The magnetization curve of the spin-1 Heisenberg ladder with unequal legs

Each cell n ∈ ℤ has spins aₙ and bₙ of length 1 (ħ = 1), and

H = H₀ − h Sᶻ_total, with H₀ = Σₙ [aₙ·aₙ₊₁ + 0.25 bₙ·bₙ₊₁ − aₙ·bₙ].

Bound M, the ground state's Sᶻ per cell, for h ≥ 0.

Bounds on energies, M and h are rounded outwards (lower ones down, upper ones up). Widths come from the printed bounds.

Let e(h) be the ground-state energy per cell. At h = 2.4, the translates of

K = 0.5 a₁·a₂ + 0.5 a₂·a₃ + 0.25 b₁·b₂ − 0.5 a₁·b₁ − 0.5 a₂·b₂ − 0.4 aᶻ₁ − 1.4 aᶻ₂ − 0.6 aᶻ₃ − 1.2 bᶻ₁ − 1.2 bᶻ₂

add up to H. The lowest sectors of K begin at −4.585 for total Sᶻ = 2 (30 states), −4.829 for 3 (15), −4.867 for 4 (5) and −4.55 for 5 (1). So e(2.4) ≥ −4.867.

Below, L ≤ e comes in the same way from clusters of up to seven spins, with optimized weights. These are separate certificates, which are not printed, and L(2.4) = −4.804 improves on the bound from K. A matrix-product state with ⟨H₀⟩ ≤ ε and magnetization m (both rounded safely) gives e ≤ U = ε − hm, rounded up. Reversing all spins shows that M ≥ 0 for h > 0. A ground state at h is a trial state at h′, so (h′ − h)M ≤ U(h) − L(h′), and the best h′ on each side gives the last column. A cluster certificate proves M = 2 for h > 3.303.

h | ε | m | U | L | proved M
0 | −2.5661 | 0 | −2.5661 | −2.663 | within ±0.38
0.3 | −2.5307 | 0.2198 | −2.5966 | −2.696 | 0 to 0.62
0.6 | −2.411 | 0.4851 | −2.702 | −2.79 | 0.06 to 0.88
0.9 | −2.2124 | 0.7503 | −2.8876 | −2.967 | 0.32 to 1.12
1.2 | −1.9567 | 0.9945 | −3.1501 | −3.227 | 0.61 to 1.29
1.5 | −1.6796 | 1.2006 | −3.4805 | −3.554 | 0.85 to 1.47
1.8 | −1.4112 | 1.3638 | −3.866 | −3.923 | 1.06 to 1.57
2.1 | −1.1534 | 1.4963 | −4.2956 | −4.359 | 1.24 to 1.69
2.4 | −0.8986 | 1.6098 | −4.7621 | −4.804 | 1.39 to 1.77
2.7 | −0.6438 | 1.7098 | −5.2602 | −5.305 | 1.52 to 1.82
3 | −0.3631 | 1.8082 | −5.7877 | −5.828 | 1.63 to 1.88
3.3 | 0.19803 | 1.98426 | −6.35002 | −6.35071 | 1.74 to 1.99994
3.6 | 0.25 | 2 | −6.95 | −6.95 | 2

The trial magnetization rises at every step of this grid until it saturates.

At h = 1.8, the rows 1.2 and 2.4 give (−3.227 + 3.866)/0.6 ≤ M ≤ (−3.866 + 4.804)/0.6. That interval depends on the cluster (a run of sites in the order a₁, b₁, a₂, …) as follows. The row a₁…a₃ beats the −4.867 of K on the same cluster, because K has simple weights in place of the optimal ones.

best of up to three clusters of each length, by the sum of both L | L(1.2) | L(2.4) | M(1.8) | width, as a part of saturation | time
a₁…b₂ | −3.482 | −5.002 | 0.64 to 1.90 | 63% | 0.07 s
a₁…a₃ | −3.302 | −4.861 | 0.94 to 1.66 | 36% | 0.2 s
a₁…b₃ | −3.278 | −4.851 | 0.98 to 1.65 | 34% | 0.4 s
first table (up to 7 spins) | −3.227 | −4.804 | 1.06 to 1.57 | 26% | 1 s

The rounded table can't prove an exactly flat plateau, but it limits how wide one can be. A state of magnetization M has ⟨H₀⟩ ≥ L + hM for every row of the first table. To be a ground state it must lie at or below every trial energy, which is possible only between the fields listed here for chosen values of M.

M | ⟨H₀⟩ ≥ | lowest h | highest h
0 | −2.663 | 0 | (−2.411 + 2.663)/0.4851 ≤ 0.52
1 | −2.027 | (−2.027 + 2.411)/(1 − 0.4851) ≥ 0.74 | (−1.4112 + 2.027)/(1.3638 − 1) ≤ 1.70